Building the Kantorovich potential of four electrons on 12 sites of a body-centred cubic lattice

A finite lattice model has four electrons, at most one per site. With coordinates in units of 1/√3, the sites are A (1,0,0), B (1,2,0), C (3,2,0), D (2,1,1), E (1,2,2), F (3,2,2), G (3,4,2), H (0,3,3), J (2,3,3), K (6,3,3), L (4,5,3), M (5,4,4). The Coulomb pair energy 36/r is rounded to w = 36, 31, 22, 19, 18, 16, 14, 14, 13, 12, 11, 10, 10, 9 at squared distances r² = 1, 4/3, 8/3, 11/3, 4, 16/3, 19/3, 20/3, 8, 9, 35/3, 12, 43/3, 16. The mean occupations are ρ = A 0.2, B 0.2, C 0.25, D 0.2, E 0.25, F 0.4, G 0.95, H 0.2, J 0.45, K 0.2, L 0.45, M 0.25. A plan is a mixture of configurations (lists of occupied sites) with these means, and V is the least mean repulsion of any plan. No quantum state with these occupations has less.

The pair energies are
   B  C  D  E  F  G  H  J  K  L  M
A 31 22 36 22 18 13 14 14 10 10  9
B    31 36 31 22 18 19 19 11 12 10
C       36 22 31 22 14 19 14 14 13
D          36 36 19 18 22 13 13 12
E             31 22 36 36 12 14 13
F                31 19 36 19 19 18
G                   19 36 19 36 22
H                      31 10 14 12
J                         16 22 19
K                            22 36
L                               36

Given any potential u on the sites, call a configuration's repulsion minus its sum of u its net energy. If c is the lowest of the 495 net energies, averaging gives V ≥ c + Σ u_i ρ_i. Start from the potential of ρ less the one unit of charge nearest the site (its own first), rounded: u = A 40, B 51, C 56, D 61, E 65, F 75, G 77, H 49, J 78, K 46, L 62, M 50. The lowest is DJKL, with c = 108 − 61 − 78 − 46 − 62 = −139, so V ≥ −139 + 258.3 = 119.3.

If every lowest configuration has at most k electrons in a set S, but ρ(S) > k, raising u on S by δ gains δ(ρ(S) − k), until a fuller configuration ties. Each step scans many sets for an S with a large gain. It lists the configurations that are lowest, then one that ties with them soonest and its present net energy.
1. S = EFGHL has ρ = 2.25 but gets 1 from DJKL. AFJL has 2 there, at 119 − 40 − 75 − 78 − 62 = −136, so δ = 3. Now u = (40, 51, 56, 61, 68, 78, 80, 52, 78, 46, 65, 50), c = −142, V ≥ 123.05.
2. S = ABG has ρ = 1.35 but gets at most 1 from AFJL, BFJL, DJKL. BFGM has 2 there, at 121 − 51 − 78 − 80 − 50 = −138, so δ = 4. Now u = (44, 55, 56, 61, 68, 78, 84, 52, 78, 46, 65, 50), c = −146, V ≥ 124.45.
3. S = CGJ has ρ = 1.65 but gets 1 from AFJL, BFGM, BFJL. AGJK has 2 there, at 108 − 44 − 84 − 78 − 46 = −144, so δ = 2. Now u = (44, 55, 58, 61, 68, 78, 86, 52, 80, 46, 65, 50), c = −148, V ≥ 125.75.
4. S = GHL has ρ = 1.6 but gets 1 from AFJL, AGJK, BFGM, BFJL, BGJK, CEGM, DGJK. CEGL has 2 there, at 130 − 58 − 68 − 86 − 65 = −147, so δ = 1. Now u = (44, 55, 58, 61, 68, 78, 87, 53, 80, 46, 66, 50), c = −149, V ≥ 126.35.
5. S = CFGHJKLM has ρ = 3.15 but gets 3 from AFJL, AGJK, BFGM, BFJL, BGJK, CEGL, CEGM, DGHK, DGHM, DGJK. FGHK has 4 there, at 117 − 78 − 87 − 53 − 46 = −147, so δ = 2. Now u = (44, 55, 60, 61, 68, 80, 89, 55, 82, 48, 68, 52), c = −155, V ≥ 126.65.
6. S = EFGJ has ρ = 2.05 but gets at most 2 from AFJL, AGJK, BFGM, BFJL, BGJK, CEGL, CEGM, DGHK, DGHM, DGJK, FGHK, FGHM. EFGL has 3 there, at 153 − 68 − 80 − 89 − 68 = −152, so δ = 3. Now u = (44, 55, 60, 61, 71, 83, 92, 55, 85, 48, 68, 52), c = −161, V ≥ 126.8.
7. S = ABDGHL has ρ = 2.2 but gets at most 2 from AFJL, AGJK, BFGM, BFJL, BGJK, CEGL, CEGM, DGJK, EFGL, EFGM, FGHK, FGHM. AFGH has 3 there, at 114 − 44 − 83 − 92 − 55 = −160, so δ = 1. Now u = (45, 56, 60, 62, 71, 83, 93, 56, 85, 48, 69, 52), c = −163, V ≥ 127.
8. S = CFGJ has ρ = 2.05 but gets 2 from AFGH, AFGL, AFJL, AGJK, BFGL, BFGM, BFJL, BGJK, CEGL, DGJK, EFGL, FGHK, FGHL, FGHM. CGJK has 3 there, at 126 − 60 − 93 − 85 − 48 = −160, so δ = 3. Now u = (45, 56, 63, 62, 71, 86, 96, 56, 88, 48, 69, 52), c = −169, V ≥ 127.15.
9. S = ABCDGHJLM has ρ = 3.15 but gets at most 3 from 15 configurations. AGJM has 4 there, at 113 − 45 − 96 − 88 − 52 = −168, so δ = 1. Now u = (46, 57, 64, 63, 71, 86, 97, 57, 89, 48, 70, 53), c = −172, V ≥ 127.3.
10. S = EFGJ has ρ = 2.05 but gets 2 from 17 configurations. EFGL has 3 there, at 153 − 71 − 86 − 97 − 70 = −171, so δ = 1. Now u = (46, 57, 64, 63, 72, 87, 98, 57, 90, 48, 70, 53), c = −174, V ≥ 127.35.

The lowest configurations can now be mixed into ρ, and such a plan attains the bound:
probability | configuration | repulsion | sum of u
0.2 | CEGL | 22 + 22 + 14 + 22 + 14 + 36 = 130 | 304
0.2 | DGJM | 19 + 22 + 12 + 36 + 22 + 19 = 130 | 304
0.1 | AFGH | 18 + 13 + 14 + 31 + 19 + 19 = 114 | 288
0.1 | BGJK | 18 + 19 + 11 + 36 + 19 + 16 = 119 | 293
0.1 | FGHL | 31 + 19 + 19 + 19 + 36 + 14 = 138 | 312
0.05 | AFJL | 18 + 14 + 10 + 36 + 19 + 22 = 119 | 293
0.05 | AGJK | 13 + 14 + 10 + 36 + 19 + 16 = 108 | 282
0.05 | BFGL | 22 + 18 + 12 + 31 + 19 + 36 = 138 | 312
0.05 | BFGM | 22 + 18 + 10 + 31 + 18 + 22 = 121 | 295
0.05 | CGJK | 22 + 19 + 14 + 36 + 19 + 16 = 126 | 300
0.05 | EFGL | 31 + 22 + 14 + 31 + 19 + 36 = 153 | 327
Hence V = 0.2·130 + 0.2·130 + 0.1·114 + 0.1·119 + 0.1·138 + 0.05·119 + 0.05·108 + 0.05·138 + 0.05·121 + 0.05·126 + 0.05·153 = 127.35, which is 37.75 below the mean field, Σ_{i<j} w_ij ρ_i ρ_j ≈ 165.1. Relative to that 37.75, the gap was 21% initially, 7.7% after step 2, 1.9% after step 5, 0.53% after step 8 and 0.13% after step 9.